Quantum Max Cut on a pair of 7-rings joined through a linking site, with weights

On 15 qubits, hᵢⱼ = (1 − SWAPᵢⱼ)/2 projects on a singlet. Bound the top eigenvalue λ of Σ w hᵢⱼ over the 16 edges:
w = 3 on 2–3, 6–7, 9–10, 13–14
w = 2 on 1–15, 8–15
w = 1 on 1–2, 1–7, 3–4, 4–5, 5–6, 8–9, 8–14, 10–11, 11–12, 12–13

Bounds are rounded outwards (lower ones down, upper ones up). Percentages come from the printed bounds, and the share of λ that the matching achieves is rounded down.

Any state's score bounds λ from below. A maximum cut, {1,3,5,7,8,10,12,14} | {2,4,6,9,11,13,15}, misses 1–7, 8–14, and scores 24/2 as a product state. Singlets on the matching 1–15, 2–3, 4–5, 6–7, 9–10, 11–12, 13–14 leave 1/4 on the other edges, and score 16 + 10/4 = 18.5.

From above, a star of d edges has Σh ≤ (d+1)/2, so the positive parts of 2⟨h⟩ − 1 form a fractional matching. Its dual, yᵢ + yⱼ ≥ w with y = 3 on {14}, 2 on {2,6,10,15} and 1 on {3,5,7,9,12} (0 elsewhere), gives λ ≤ (26 + 16)/2 = 21.

Squares of Hermitian operators are nonnegative, and expand by h² = h and {hᵢⱼ, hᵢₖ} = (hᵢⱼ + hᵢₖ − hⱼₖ)/2. Images are under the 8 symmetries generated by (9 14)(10 13)(11 12), (2 7)(3 6)(4 5) and (1 8)(2 9)(3 10)(4 11)(5 12)(6 13)(7 14).
  (8 − 3h₁,₂ − 7h₂,₃)² = 64 − 28.5h₁,₂ − 52.5h₂,₃ − 10.5h₁,₃, weight 11, 4 images
  (5 − 4h₂,₃ − 2h₃,₄)² = 25 − 20h₂,₃ − 12h₃,₄ − 4h₂,₄, weight 18, 4 images
  (7 − 3h₃,₄ − 6h₄,₅)² = 49 − 24h₃,₄ − 39h₄,₅ − 9h₃,₅, weight 4, 4 images
  (3 − 2(h₁,₁₅ + h₈,₁₅))² = 9 − 6(h₁,₁₅ + h₈,₁₅) − 2h₁,₈, weight 104
The weighted sum is ≥ 0, with constant 4×11×64 + 4×18×25 + 4×4×49 + 104×9 = 6336. Dropping non-edges, each coefficient of −h should reach 313w:
  1–2, 1–7, 8–9, 8–14: 11×28.5 = 313.5
  1–15, 8–15: 104×6 = 624, short by 2 each
  2–3, 6–7, 9–10, 13–14: 11×52.5 + 18×20 = 937.5, short by 1.5 each
  3–4, 5–6, 10–11, 12–13: 18×12 + 4×24 = 312, short by 1 each
  4–5, 11–12: 2×4×39 = 312, short by 1 each
Since h ≤ 1, λ ≤ (6336 + 16)/313 < 20.2940.

Diagonalization certifies 19.41771 ≤ λ ≤ 19.41772. Measured from the lower end, the stars are 8.1% off and these squares 4.5%. At level k of a hierarchy, a semidefinite program finds the best sum of squares of degree-k polynomials in Paulis or swaps:
  Pauli level 1 (26 moments): λ ≤ 24.7237, 27% off
  swap level 1 (686 moments, 0.3 s): λ ≤ 19.5186, 0.52% off
  Pauli level 2 (686 moments, 0.9 s): λ ≤ 19.4275, 0.050% off
  swap level 1 plus products of two edges (1688 moments, 3 s): λ ≤ 19.41811, 0.0021% off

Uncertified ⟨h⟩ at swap level 1 (in brackets, the top eigenstate), for one edge of each symmetry class: 0.40 (0.36) on 1–2, 0.74 (0.74) on 1–15, 0.95 (0.97) on 2–3, 0.40 (0.36) on 3–4, 0.95 (0.97) on 4–5. The relaxation puts 31.587 on the 105 pairs within {1…15}, where a total spin ≥ 1/2 allows (15 − 1)(15 + 3)/8 = 31.5. That constraint alone gives 19.5084, closing 10% of the gap.

Total spin 15/2 scores 0. For each lower total spin S, the top eigenvalue, and its bound from swap level 1 with ⟨hS²⟩ = S(S+1)⟨h⟩ imposed:
  S = 13/2, irrep [14,1], dimension 15 − 1 = 14: x/2 ≈ 3.873, where x³ − 15x² + 62x − 45 = 0; bound 4.026
  S = 11/2, irrep [13,2], dimension 105 − 15 = 90: 7.551; bound 8.072
  S = 9/2, irrep [12,3], dimension 455 − 105 = 350: 11.075; bound 11.870
  S = 7/2, irrep [11,4], dimension 1365 − 455 = 910: 14.539; bound 15.187
  S = 5/2, irrep [10,5], dimension 3003 − 1365 = 1638: 17.385; bound 17.592
  S = 3/2, irrep [9,6], dimension 5005 − 3003 = 2002: 18.404; bound 18.874
  S = 1/2, irrep [8,7], dimension 6435 − 5005 = 1430: 19.418; bound 19.508
Only S = 1/2 has a bound reaching λ.

By the printed squares alone, the matching achieves 18.5/20.2940 ≥ 91.1% of λ.